Stability against breakup of α p̄ p̄ K⁻

Four point charges move in continuous three-dimensional space, with H = Σ pᵢ²/2mᵢ + Σᵢ<ⱼ qᵢqⱼ/rᵢⱼ and ħ = 1. Particles 1 to 4 are α, p̄, p̄, K⁻, with charges +2, −1, −1, −1 and masses 35.28, 8.88, 8.88, 4.672 in muon masses, so that energies are in muonic hartree. Only Coulomb forces act, and nothing decays. E is the bottom of the spectrum, at zero total momentum, with identical particles symmetric in space. Labels such as 12 name groups of particles. Is there a bound state, and by how much?

All bounds are rounded outwards (lower ones down, upper ones up). Percentages come from the printed numbers and, except the first trial function's, are rounded down.

By the HVZ theorem the continuum starts at the lowest breakup into two fragments. A trial energy proves binding only against lower bounds on those. A fragment with no attraction counts as 0, and a pair with attraction −g/r and ν = 1/mᵢ + 1/mⱼ has −g²/(2ν). Triples are bounded below by a verified local energy (Barta) or by their pairs. Upper bounds come from Gaussians or from their own breakups. Rounded outwards:
12 (α p̄), 13: g = 2, ν = 1/35.28 + 1/8.88, energy [−14.1887, −14.1886]
14 (α K⁻): g = 2, ν = 1/35.28 + 1/4.672, energy [−8.2514, −8.2513]
123 (α p̄ p̄): [−20.5431, −20.5040], at least 44% below its pair 12
124 (α p̄ K⁻), 134: [−16.9540, −16.9143], at least 19% below its pair 12

The breakups, up to symmetry, are:
fragments | their charges | energy
123 + 4 | 0, −1 | [−20.5431, −20.5040]
124 + 3 | 0, −1 | [−16.9540, −16.9143]
12 + 34 | +1, −2 | [−14.1887, −14.1886]
14 + 23 | +1, −2 | [−8.2514, −8.2513]
234 + 1 | −3, +2 | 0
The lowest is 123 + 4.

A first trial function is exp(−Σ aᵢⱼrᵢⱼ²), with a₁₂ = a₁₃ = 39, a₁₄ = 0.13 and the rest zero. Its kinetic energy is (3/2)Σaν ≈ (3/2)(2 × 39 × 0.1410 + 0.13 × 0.2424) ≈ 16.54. Each ⟨1/r⟩ is √(8/(πΩ)), where Ω is the pair's resistance in a network of conductances aᵢⱼ: Ω₁₂ = Ω₁₃ = 0.02564, Ω₁₄ = 7.692, Ω₂₃ = 0.05128, Ω₂₄ = Ω₃₄ = 7.718. The potential energy is −4 × 9.966 − 2 × 0.5754 + 7.047 + 2 × 0.5744 ≈ −32.82. The total, about −16.28, is 21% short of −20.5431.

Sums of such Gaussians, symmetrized and with every aᵢⱼ locally optimized as a random search adds terms, under a growing cap on their widths, give in ball arithmetic the upper bounds U. Margins are relative, and rounded down.
Gaussians | U | margin below −20.5431 | below −20.5040 (no proof) | seconds
1 | −18.08 | −12.0% | −11.9% | 0.07
3 | −20.18 | −1.77% | −1.59% | 0.3
8 | −20.45 | −0.454% | −0.264% | 0.9
20 | −20.4930 | −0.244% | −0.0537% | 1.8
60 | −20.5016 | −0.203% | −0.0118% | 3.7
200 | −20.5029 | −0.196% | −0.00537% | 17

The best U stays 0.0011 above the fragments' upper bound, with ⟨r₂₄⟩ = 16 in the last trial state. So no binding is found, though these bounds don't exclude it. A separate splitting of H into triples gives E ≥ −20.805, so the binding energy is at most 0.301.